Stretching zero-point energy of 1-chlorosiletane

Consider the 7 bonds to hydrogen of 1-chlorosiletane (SMILES Cl[SiH]1CCC1), in one puckered conformation, leaving out all other motion: 1 is Si–H (1.491 Å, a = 1.49 Å⁻¹); 2 and 3 are C–H (1.099 Å, a = 1.94 Å⁻¹); 4 and 5 are C–H (1.103 Å, a = 1.95 Å⁻¹); 6 is C–H (1.102 Å, a = 1.96 Å⁻¹); 7 is C–H (1.101 Å, a = 1.95 Å⁻¹). With Δrᵢ a bond's extension and aᵢ its Morse parameter, let xᵢ = aᵢΔrᵢ ∈ ℝ, pᵢ = −i∂/∂xᵢ and yᵢ = 1 − exp(−xᵢ). Wilson's kinetic matrix and B3LYP/def2-SVP force constants, rounded and without couplings under 0.4%, give symmetric matrices g and f. In cm⁻¹, H = p·gp + y·fy, with

p·gp = 38.5p₁² + 68.2(p₂² + p₃²) + 68.9(p₄² + p₅² + p₇²) + 69.7p₆² − 3.3(p₂p₄ + p₃p₅) − 3.2p₆p₇,
y·fy = 32000y₁² + 35800(y₂² + y₃²) + 34400(y₄² + y₅²) + 34000y₆² + 34700y₇² + 370(y₂y₄ + y₃y₅) + 480y₆y₇.

Bound its lowest eigenvalue E. All claims are about this model, not about experiment.

Bounds, including any figure marked "at least", are rounded outwards (lower ones down, upper ones up); within lower bounds, ε and d·η/2 are rounded up, and the bonds' energies down. The percentages below come from the printed numbers.

Uncoupled, each bond would be a Morse oscillator with energy √(gᵢᵢfᵢᵢ) − gᵢᵢ/4, in all 1100.3300 + 2·1545.4992 + 2·1522.3074 + 1521.9905 + 1529.0059 = 10286.9396. Since |2gᵢⱼpᵢpⱼ| ≤ ε(gᵢᵢpᵢ² + gⱼⱼpⱼ²) for ε = |gᵢⱼ|/√(gᵢᵢgⱼⱼ), and likewise for f, paying for the cross terms leaves the shares (1, 0.975, 0.975, 0.975, 0.975, 0.976, 0.976) of the gᵢᵢ and (1, 0.994, 0.994, 0.994, 0.994, 0.993, 0.993) of the fᵢᵢ. So E ≥ 1100.32 + 2·1521.63 + 2·1498.8 + 1498.49 + 1505.39 = 10145.06, and with one quantum in bond 1 the next level is at least 12287.97.

Completing a square with any vector field F(x) gives p·gp ≥ div F − F·g⁻¹F. Take F = N(y − η) for a matrix N with diagonal d, so that div F = Σdᵢ(1 − yᵢ), and put η = f⁻¹d/2. What remains is a quadratic form, and

E ≥ tr N − d·η/2 whenever f − Nᵀg⁻¹N ⪰ 0.

For N = diag(1109.9, 1547.8, 1547.8, 1524.7, 1524.7, 1526.8, 1533.6) that matrix has the pivots 3.17, 652, 652, 3.99, 3.99, 537, 2.44, and E ≥ 10315.3 − 110.37. The choice N = √(gf) makes the matrix vanish. Its trace is half the sum of the harmonic frequencies 2219.9, 3059.5, 3064.6, 3064.6, 3111.1, 3138.9, 3138.9, which before their rounding is at least 10398.7478. It has d = (1109.95, 1562.38, 1562.38, 1539.36, 1539.36, 1539.24, 1546.06) and η = (0.0173, 0.0217, 0.0217, 0.0223, 0.0223, 0.0225, 0.0221), whose unrounded values give d·η/2 ≤ 112.2027.

From above, take the product of exp(−bᵢ(1 − mᵢ)xᵢ + bᵢyᵢ), with b = (28.83, 22.91, 22.91, 22.34, 22.34, 22.09, 22.44) and means ⟨y⟩ = m = (0.0173, 0.0217, 0.0217, 0.0223, 0.0223, 0.0225, 0.0221). Its energy is 5087.323 (kinetic) + 5087.953 (variances) + 112.264 (m·fm). Ritz's method multiplies it by polynomials in y. Each distance below is to the best opposite bound, 10286.552768 or 10286.552770, relative to the anharmonic correction 112.2027.

method | bound | distance | time
N diagonal | ≥ 10204.93 | 73% | 30 ms
N on bonds that meet (13 entries) | ≥ 10286.5451 | 0.0068% | 20 ms
N full (49 entries) | ≥ 10286.5451 | 0.0068% | 3 ms
degree 0 (1 function) | ≤ 10287.54 | 0.88% | 40 ms
degree 2 (36 functions) | ≤ 10286.568 | 0.014% | 40 ms
degree 4 (330 functions) | ≤ 10286.552785 | 1.5×10⁻⁵% | 50 ms
degree 6 (1716 functions) | ≤ 10286.552770 | 1.8×10⁻⁶% | 90 ms

Temple's inequality, with the variance 0.001125 at degree 6 and the next level's bound 12287.97, gives E ≥ 10286.552768. That beats the full N. So 10286.552768 ≤ E ≤ 10286.552770 for 1-chlorosiletane, and the uncoupled value is too high by at least 0.38.

Forcing some entries of N to zero, and maximizing its trace again, shows what the 5 kinds of pair with the largest |NᵢⱼNⱼᵢ| are worth; the loss is the fall in the lower bound. Couplings are relative to the geometric mean of the diagonal, and the correlation of the y's is the Ritz state's.

pairs | bonds | in g | in f | correlation | loss
(2,4) (3,5) | C–H, C–H | −0.024 | 0.005 | −0.015 | 57
(6,7) | C–H, C–H | −0.023 | 0.007 | −0.015 | 24
(1,2) (1,3) | Si–H, C–H | 0 | 0 | 0.000 | <0.3
(1,4) (1,5) | Si–H, C–H | 0 | 0 | 0.000 | <0.3
(1,6) | Si–H, C–H | 0 | 0 | 0.000 | <0.3

For other masses, recalculate the full N, and the Ritz value at degree 6 with b and m adapted to the new g. A deuteron on bond 1 makes g₁₁ = 19.95 and 9980.2271 ≤ E ≤ 9980.2347. A deuteron on bond 2 makes g₂₂ = 36.75 and 9878.6876 ≤ E ≤ 9878.6958. A deuteron on bond 4 makes g₄₄ = 37.12 and 9884.7824 ≤ E ≤ 9884.7906. A deuteron on bond 6 makes g₆₆ = 37.6 and 9885.6224 ≤ E ≤ 9885.6305. A deuteron on bond 7 makes g₇₇ = 37.12 and 9882.9917 ≤ E ≤ 9882.9998. In this model deuterium therefore prefers bond 2 (C–H), by at least 4.2 cm⁻¹.

Gaps and ratios use the printed bounds unless stated. Intermediate decimals and uncertified values are each rounded from full precision. The final lower bound is from Temple's inequality.